Three-spin clusters in a Heisenberg magnet on a graph of six sites and ten bonds

Site i has spin sᵢ and spin vector Sᵢ (ħ = 1). Enclose the lowest eigenvalue E₀ of
  (a) H = 3S₁·S₂ + 3S₁·S₃ + S₂·S₃ + 3S₂·S₄ + 3S₂·S₅ + 3S₃·S₄ + 3S₃·S₅ + S₄·S₅ + 3S₄·S₆ + 3S₅·S₆, with all spins 1/2
  (b) H = S₁·S₂ + S₁·S₃ + S₂·S₃ + S₂·S₄ + S₂·S₅ + S₃·S₄ + S₃·S₅ + S₄·S₅ + S₄·S₆ + S₅·S₆, with all spins 1/2
  (c) H = S₁·S₂ + S₁·S₃ + S₂·S₃ + 2S₂·S₄ + 2S₂·S₅ + 2S₃·S₄ + 2S₃·S₅ + S₄·S₅ + S₄·S₆ + S₅·S₆, with all spins 1/2

Bounds are rounded outwards (lower ones down, upper ones up). Percentages come from the rounded numbers as printed.

(a) Giving each term its own lowest eigenvalue, E₀ ≥ −39/2. On the doublets of three spins ½, the swaps 2Sᵢ·Sⱼ + ½ act as reflections in mirrors 60° apart. So a cluster with couplings u, v, w has the levels −(u + v + w)/4 ± R/2, with R² = u² + v² + w² − uv − uw − vw, and a quartet at (u + v + w)/4. Split H into these parts:
  S₁·S₂ + S₁·S₃ + S₂·S₃ has R² = 1 + 1 + 1 − 1 − 1 − 1 = 0, minimum −3/4
  2S₁·S₂ + 2S₂·S₄ has R² = 4 + 4 − 4 = 4, minimum −2
  2S₁·S₃ + 2S₃·S₅ has R² = 4, minimum −2
  S₂·S₄ + S₂·S₅ + S₄·S₅ has R² = 0, minimum −3/4
  2S₂·S₅ + 2S₅·S₆ has R² = 4, minimum −2
  3S₃·S₄ + 3S₄·S₆ has R² = 9 + 9 − 9 = 9, minimum −3
  S₃·S₅ + S₅·S₆ has R² = 1 + 1 − 1 = 1, minimum −1
The shared terms add up: 1 + 2 = 3 for S₁·S₂, S₁·S₃, S₂·S₅; 2 + 1 = 3 for S₂·S₄, S₃·S₅, S₅·S₆. So E₀ ≥ −23/2 = −11.5.

For an upper bound, take 3a + 3b − 2c, where a = (1,2)(3,4)(5,6), b = (1,3)(2,5)(4,6), c = (1,6)(2,4)(3,5) are products of singlets (↑↓ − ↓↑)/√2. Between two of them, Sᵢ·Sⱼ is −3/4 or 3/4 times the overlap if their bonds link i to j in an odd or even number of steps, and otherwise 0. So
  ⟨a|H|a⟩ = (3/4)(−3 − 3 − 3) = −27/4
  ⟨a|b⟩ = 1/4, ⟨a|H|b⟩ = (3/16)(−3 − 3 + 1 − 3 − 3 − 3 − 3 + 1 − 3 − 3) = −33/8
  ⟨a|c⟩ = −1/4, ⟨a|H|c⟩ = (−3/16)(−3 − 3 + 1 − 3 − 3 − 3 − 3 + 1 − 3 − 3) = 33/8
  ⟨b|H|b⟩ = (3/4)(−3 − 3 − 3) = −27/4
  ⟨b|c⟩ = −1/4, ⟨b|H|c⟩ = (−3/16)(−3 − 3 + 1 − 3 − 3 − 3 − 3 + 1 − 3 − 3) = 33/8
  ⟨c|H|c⟩ = (3/4)(−3 − 3) = −9/2
and ⟨H⟩ = [9·(−27/4) + 18·(−33/8) − 12·(33/8) + 9·(−27/4) − 12·(33/8) + 4·(−9/2)]/[9 + 18·(1/4) − 12·(−1/4) + 9 − 12·(−1/4) + 4] = −1251/130 ≤ −9.6230.

Hence −11.5 ≤ E₀ ≤ −9.6230, a gap of 20% of the trial energy's depth below the spectrum's mean (at 0). Numerically (uncertified) E₀ ≈ −9.7426, so the lower bound has 94% of the slack.

(b) Term by term, E₀ ≥ −15/2. Split H into these parts:
  S₁·S₂ + S₁·S₃ + S₂·S₃ has R² = 0, minimum −3/4
  S₂·S₄ + S₂·S₅ + S₄·S₅ has R² = 0, minimum −3/4
  S₃·S₄ + S₄·S₆ has R² = 1, minimum −1
  S₃·S₅ + S₅·S₆ has R² = 1, minimum −1
So E₀ ≥ −7/2 = −3.5.

For an upper bound, take 2a + 2b − c, where a = (1,2)(3,4)(5,6), b = (1,3)(2,5)(4,6), c = (1,6)(2,4)(3,5). So
  ⟨a|H|a⟩ = (3/4)(−1 − 1 − 1) = −9/4
  ⟨a|b⟩ = 1/4, ⟨a|H|b⟩ = (3/16)(−1 − 1 + 1 − 1 − 1 − 1 − 1 + 1 − 1 − 1) = −9/8
  ⟨a|c⟩ = −1/4, ⟨a|H|c⟩ = (−3/16)(−1 − 1 + 1 − 1 − 1 − 1 − 1 + 1 − 1 − 1) = 9/8
  ⟨b|H|b⟩ = (3/4)(−1 − 1 − 1) = −9/4
  ⟨b|c⟩ = −1/4, ⟨b|H|c⟩ = (−3/16)(−1 − 1 + 1 − 1 − 1 − 1 − 1 + 1 − 1 − 1) = 9/8
  ⟨c|H|c⟩ = (3/4)(−1 − 1) = −3/2
and ⟨H⟩ = [4·(−9/4) + 8·(−9/8) − 4·(9/8) + 4·(−9/4) − 4·(9/8) − 3/2]/[4 + 8·(1/4) − 4·(−1/4) + 4 − 4·(−1/4) + 1] = −75/26 ≤ −2.8846.

Hence −3.5 ≤ E₀ ≤ −2.8846, a gap of 21% of the trial energy's depth below the spectrum's mean (at 0). Numerically E₀ ≈ −2.9142, so the lower bound has 95% of the slack.

(c) Term by term, E₀ ≥ −21/2. Split H into these parts:
  (1/3)S₁·S₂ + (1/3)S₁·S₃ + (1/3)S₂·S₃ has R² = 1/9 + 1/9 + 1/9 − 1/9 − 1/9 − 1/9 = 0, minimum −1/4
  (2/3)S₁·S₂ + (2/3)S₂·S₄ has R² = 4/9 + 4/9 − 4/9 = 4/9, minimum −2/3
  (2/3)S₁·S₃ + (2/3)S₃·S₅ has R² = 4/9, minimum −2/3
  (1/3)S₂·S₃ + (1/3)S₂·S₄ + (1/3)S₃·S₄ has R² = 0, minimum −1/4
  (1/3)S₂·S₃ + (1/3)S₂·S₅ + (1/3)S₃·S₅ has R² = 0, minimum −1/4
  S₂·S₄ + S₂·S₅ + S₄·S₅ has R² = 0, minimum −3/4
  (2/3)S₂·S₅ + (2/3)S₅·S₆ has R² = 4/9, minimum −2/3
  (2/3)S₃·S₄ + (2/3)S₃·S₅ has R² = 4/9, minimum −2/3
  S₃·S₄ + S₄·S₆ has R² = 1, minimum −1
  (1/3)S₃·S₅ + (1/3)S₅·S₆ has R² = 1/9 + 1/9 − 1/9 = 1/9, minimum −1/3
Here 1/3 + 2/3 = 1 for S₁·S₂, S₁·S₃; 1/3 + 1/3 + 1/3 = 1 for S₂·S₃; 2/3 + 1/3 + 1 = 2 for S₂·S₄; 2/3 + 1/3 + 2/3 + 1/3 = 2 for S₃·S₅; 1/3 + 2/3 + 1 = 2 for S₃·S₄; 1/3 + 1 + 2/3 = 2 for S₂·S₅; 2/3 + 1/3 = 1 for S₅·S₆. So E₀ ≥ −11/2 = −5.5.

For an upper bound, take the state with
  S₁ + S₄ + S₅ (spin 3/2) and S₂ + S₃ + S₆ (spin 3/2) coupled to spin 0, with scalar product −15/4
In a group of sites at its largest spin p, Sᵢ acts as sᵢ/p times the group's spin, and an inner bond gives sᵢsⱼ. This gives ⟨H⟩ = −5/12 − 5/12 + 1/4 + 2·(−5/12) + 2·(−5/12) + 2·(−5/12) + 2·(−5/12) + 1/4 − 5/12 − 5/12 = −9/2 = −4.5.

Hence −5.5 ≤ E₀ ≤ −4.5, a gap of 22% of the trial energy's depth below the spectrum's mean (at 0). Numerically E₀ ≈ −4.5000, so the lower bound has all of the slack.